Order of two Bloch levels at Γ in a tetragonal lattice with space group P4

A particle in the infinite continuum has H = −∇² + V, with

V = −0.5 C₁ − 0.4 C₂ − 0.2 C₃
C₁ = cos z
C₂ = cos x cos y sin z
C₃ = cos(2x + y) + cos(x − 2y)

The coordinates are the phases bᵢ·r of the cell's reciprocal basis, so ∇² = ∂x² + ∂y² + 1.5∂z², with energies in units of ħ²b₁²/2m. Reciprocal vectors G = (h, j, l) have integer entries, and |G|² = h² + j² + 1.5l².

At Bloch vector k = (0, 0, 0), sector A is even under (x, y, z) → (−y, x, z). Sector B is odd under (−y, x, z). Bound their lowest levels, E_A and E_B, and Δ = E_B − E_A.

Bounds are rounded outwards (lower ones down, upper ones up), and each term in a sum's upper bound is rounded up. Percentages, and bounds on Δ for this V, come from the printed numbers.

Term by term V ≥ −(0.5×1 + 0.4×1 + 0.2×2) = −1.3, and subdividing the cell proves V ≥ v = −1.05.

Sector A has symmetrized waves of kinetic energy 0, 1, 1.5, …, of which four are needed.

function | kinetic energy t | mean square
f₁ = 1 | 0 | 1
f₂ = cos z | 1.5 | 1/2
f₃ = cos x cos y sin z | 3.5 | 1/8
f₄ = cos(2x + y) + cos(x − 2y) | 5 | 1

C₁f₁ = f₂
C₂f₁ = f₃
C₃f₁ = f₄
Vf₁ = −0.5 f₂ − 0.4 f₃ − 0.2 f₄

So f₁ has energy θ = 0, and squared couplings (after normalization) w₂ = 0.5²/2 = 0.125, w₃ = 0.4²/8 = 0.02 and w₄ = 0.2² = 0.04. W = V − v is nonnegative with mean 1.05 in f₁, so Cauchy–Schwarz gives W ≥ |Wf₁⟩⟨Wf₁|/⟨f₁, Wf₁⟩ (Aronszajn). This rank-one term lifts the lowest level of −∇² + v from −1.05 to at least E, for any E between that and the next level, −0.05, at which Σ w/(t + v − E) ≤ 1.05²/(E + 1.05) − 1.05. At E = −0.18 the left side is 0.125/0.63 + 0.02/2.63 + 0.04/4.13 ≤ 0.199 + 0.008 + 0.010 = 0.217 and the right is at least 0.217, so E_A ≥ −0.18. V averages 0 in f₂, so f₁ + u f₂ has energy (−0.5 u + 0.75 u²)/(1 + 0.5 u²), and u = 0.32 gives E_A ≤ −0.07.

Sector B starts at t = 1, 2, 2.5, …, of which nine are needed.

function | t | mean square
g₁ = cos x − cos y | 1 | 1
g₂ = sin x sin y | 2 | 1/4
g₃ = cos x cos z − cos y cos z | 2.5 | 1/2
g₄ = cos x sin z − cos y sin z | 2.5 | 1/2
g₅ = cos 2x − cos 2y | 4 | 1
g₆ = cos(2x + y) sin z − cos(x − 2y) sin z | 6.5 | 1/2
g₇ = cos(2x − y) sin z − cos(x + 2y) sin z | 6.5 | 1/2
g₈ = sin 2x sin 2y | 8 | 1/4
g₉ = cos(3x + y) − cos(x − 3y) | 10 | 1

C₁g₁ = g₃
C₂g₁ = −(1/2) g₄ + (1/4) g₆ + (1/4) g₇
C₃g₁ = −g₂ − (1/2) g₅ + g₈ + (1/2) g₉
Vg₁ = 0.2 g₂ − 0.5 g₃ + 0.2 g₄ + 0.1 g₅ − 0.1 g₆ − 0.1 g₇ − 0.2 g₈ − 0.1 g₉

Here θ = 1, and w₂ = 0.2²/4 = 0.01, w₃ = 0.5²/2 = 0.125, w₄ = 0.2²/2 = 0.02, w₅ = 0.1² = 0.01, w₆ = 0.1²/2 = 0.005, w₇ = 0.1²/2 = 0.005, w₈ = 0.2²/4 = 0.01 and w₉ = 0.1² = 0.01. Now W has mean 1.05, and E = 0.77 lies between −0.05 and 0.95. The sum is 0.01/0.18 + 0.145/0.68 + 0.01/2.18 + 0.01/4.68 + 0.01/6.18 + 0.01/8.18 ≤ 0.056 + 0.214 + 0.005 + 0.003 + 0.002 + 0.002 = 0.282, against 1.05²/0.82 − 1.05 ≥ 0.294, so E_B ≥ 0.77. V averages 0 in g₃, so g₁ + u g₃ has energy (1 − 0.5 u + 1.25 u²)/(1 + 0.5 u²), and u = 0.32 gives E_B ≤ 0.93.

So far 0.84 ≤ Δ ≤ 1.11, which already puts A lower. Now let P project on a sector's n functions of least kinetic energy, listed above or not. Ritz's upper bound ignores the rest. Schur's lower bound keeps the couplings to them, but lowers V to −1.05 among them. Aronszajn's lowers W = V + 1.05 ≥ 0 to WP(PWP)⁻¹PW, and also bounds the second level, which Temple's inequality needs.

sector | n | Ritz (upper) | Schur | Aronszajn | Temple | (upper − best lower)/splitting | time
A | 1 | 0.00 | −0.21 | −0.18 | no bound | 18% | 5 ms
A | 4 | −0.079 | −0.098 | −0.097 | −0.153 | 1.8% | 4 ms
A | 9 | −0.084 | −0.095 | −0.095 | −0.130 | 1.1% | 5 ms
A | 20 | −0.09288 | −0.09306 | −0.09305 | −0.09412 | 0.017% | 6 ms
A | 44 | −0.0930268 | −0.0930318 | −0.0930318 | −0.0930994 | 0.00051% | 10 ms
B | 1 | 1.00 | 0.73 | 0.77 | no bound | 23% | 5 ms
B | 4 | 0.901 | 0.887 | 0.888 | 0.850 | 1.3% | 5 ms
B | 9 | 0.8961 | 0.8900 | 0.8901 | 0.8621 | 0.61% | 5 ms
B | 20 | 0.8923 | 0.8908 | 0.8908 | 0.8809 | 0.15% | 7 ms
B | 47 | 0.8909534 | 0.8909507 | 0.8909507 | 0.8909132 | 0.00027% | 11 ms

Hence 0.9839775 ≤ Δ ≤ 0.9839852, and A is lower. Among all the levels at this k (uncertified), E_A is band 1.

First-order perturbation theory gives Δ = 1. Second order gives 0 − 0.125/1.5 − 0.02/3.5 − 0.04/5 ≈ −0.09705 for A, which is provably too low, by about 0.41% of |Δ|. For B it gives 1 − 0.01/1 − 0.145/1.5 − 0.01/3 − 0.01/5.5 − 0.01/7 − 0.01/9 ≈ 0.88564, which is provably too low, by about 0.54% of |Δ|.

With λV in place of V, the two unrounded second-order sums predict Δ ≈ 1 − 0.01731 λ².

λ | predicted | certified Δ
−1 | 0.983 | [0.983, 0.984]
0.25 | 0.999 | [0.998, 0.999]
0.5 | 0.996 | [0.995, 0.996]
1 | 0.983 | [0.983, 0.984]
2 | 0.931 | [0.945, 0.946]
4 | 0.723 | [0.849, 0.850]